Diffusion coefficient of a generalized exclusion process with up to 2 particles a site

Each site of an infinite chain holds 0 to 2 particles. Strings of adjacent sites change at these rates:
10 ⇌ 01: 2 both ways
11 ⇌ 02: 2 forward, 1 back
20 ⇌ 11: 1 forward, 2 back
21 ⇌ 12: 3 both ways
In equilibrium the sites are independent, and 0, 1, 2 have probabilities 1/4, 1/4, 1/2. Particles are conserved, so there is no gap: if nothing else is conserved, hydrodynamics predicts that a wave of small wave number k relaxes at the rate Dk². Bound the Green–Kubo coefficient D.

Bounds are rounded outwards (lower ones down, upper ones up). Percentages come from the printed bounds, and the one after “at least” is rounded down.

The density is 5/4, and the particle number's variance per site is χ = 11/16. By the Varadhan–Spohn formula, Dχ is the infimum of ΣPc(d + δG)². The sum is over the forward moves, of probability P, rate c and particle displacement d, and δG is the change in any weighted count G of local patterns. G = 0 gives Dχ ≤ (1/16)(2) + (1/16)(2) + (1/8) + (1/8)(3) = 3/4, so D ≤ 12/11.

Upper bounds. Let N count a pattern, with * for any site. Scaling one count optimally removes b²/A, where b = ΣPc·d·δG and A = ΣPc·δG². For G = N(12) − N(21), the flux Pc splits by (d, δG) as (1, −1): 3/32, (1, 0): 47/128, (1, 1): 15/64, (1, 2): 7/128. The distinct gains from a pattern of up to 3 sites that contains no 0, alone or less its mirror image:
G | b | A | D ≤
N(12) | 1/8 | 3/8 | 1.031
N(112) | 1/32 | 69/256 | 1.086
N(122) | 1/16 | 7/32 | 1.065
N(12) − N(21) | 1/4 | 35/64 | 0.9247
N(112) − N(211) | 1/16 | 203/1024 | 1.063
N(122) − N(221) | 1/8 | 75/256 | 1.014
Together, N(12) − N(21) and N(122) − N(221) have A = [[140,46], [46,75]]/256 and b = (1/4, 1/8). The weights −A⁻¹b = (−52/131, −24/131) remove b·A⁻¹b, and give D ≤ 0.9133.

Lower bounds. Take other reversible rates a, of either sign, on the same moves, such that forward minus backward rates in a window equal h(window less its last site) − h(window less its first). Then ΣPa·δG = 0 for every G, and Cauchy–Schwarz gives Dχ ≥ (ΣPad)²/Σ(Pa²/c).
With each rule padded to 2 sites, take a = 2 for 11→02, 1 for 20→11, 1 for 21→12, and otherwise 0. Then h = [2], where brackets test a pattern. So Dχ ≥ (3/8)²/(7/24), and D ≥ 54/77.
With each rule padded to 4 sites, take a = 4 for 0100→0010, 10 for 0101→0011, 2 for 0102→0012, 10 for 1100→1010, 16 for 1101→1011, 8 for 1102→1012, 2 for 2100→2010, 8 for 2101→2011, 16 for 0110→0020, 18 for 0111→0021, 24 for 0112→0022, 12 for 1110→1020, 14 for 1111→1021, 20 for 1112→1022, 8 for 2110→2020, 10 for 2111→2021, 16 for 2112→2022, 8 for 0200→0110, 6 for 0201→0111, 4 for 0202→0112, 9 for 1200→1110, 7 for 1201→1111, 5 for 1202→1112, 12 for 2200→2110, 10 for 2201→2111, 8 for 2202→2112, 7 for 0210→0120, 15 for 0211→0121, 10 for 0212→0122, 15 for 1210→1120, 23 for 1211→1121, 18 for 1212→1122, 10 for 2210→2120, 18 for 2211→2121, 13 for 2212→2122, and otherwise 0. Then h = 4[*1*] + 6[*11] − 2[*12] + 8[*2*] + [*21] + 4[*22] − 6[1*1] + 2[1*2] + 6[11*] − 6[111] − 16[112] + [12*] + 13[121] − 3[122] + 2[2*1] + 4[2*2] − 2[21*] − 16[211] − 5[212] + 4[22*] − 3[221] − 8[222]. So Dχ ≥ (4)²/(5147/192), and D ≥ 0.8681.

Optimizing over all patterns, or all such rates, within a window:
sites | independent choices of a | D ≥ | D ≤ | seconds
2 | 2 | 0.7030 | 0.9247 | <0.01
3 | 2 | 0.7030 | 0.9101 | 0.01
4 | 8 | 0.8686 | 0.9076 | 0.07
5 | 16 | 0.8750 | 0.9070 | 0.8
6 | 54 | 0.8980 | – | 0.5

So 0.8980 ≤ D ≤ 0.9070, a width of 0.99% of the upper bound. The uncorrelated estimate G = 0 is too high by at least 20%. With the same rates at other densities (a on 5 sites, G on 4):
density | bound from G = 0 | D ≥ | D ≤
13/92 | 1.317 | 1.269 | 1.273
1/2 | 1.029 | 0.8739 | 0.8891
39/22 | 1.582 | 1.483 | 1.498
333/172 | 2.230 | 2.208 | 2.212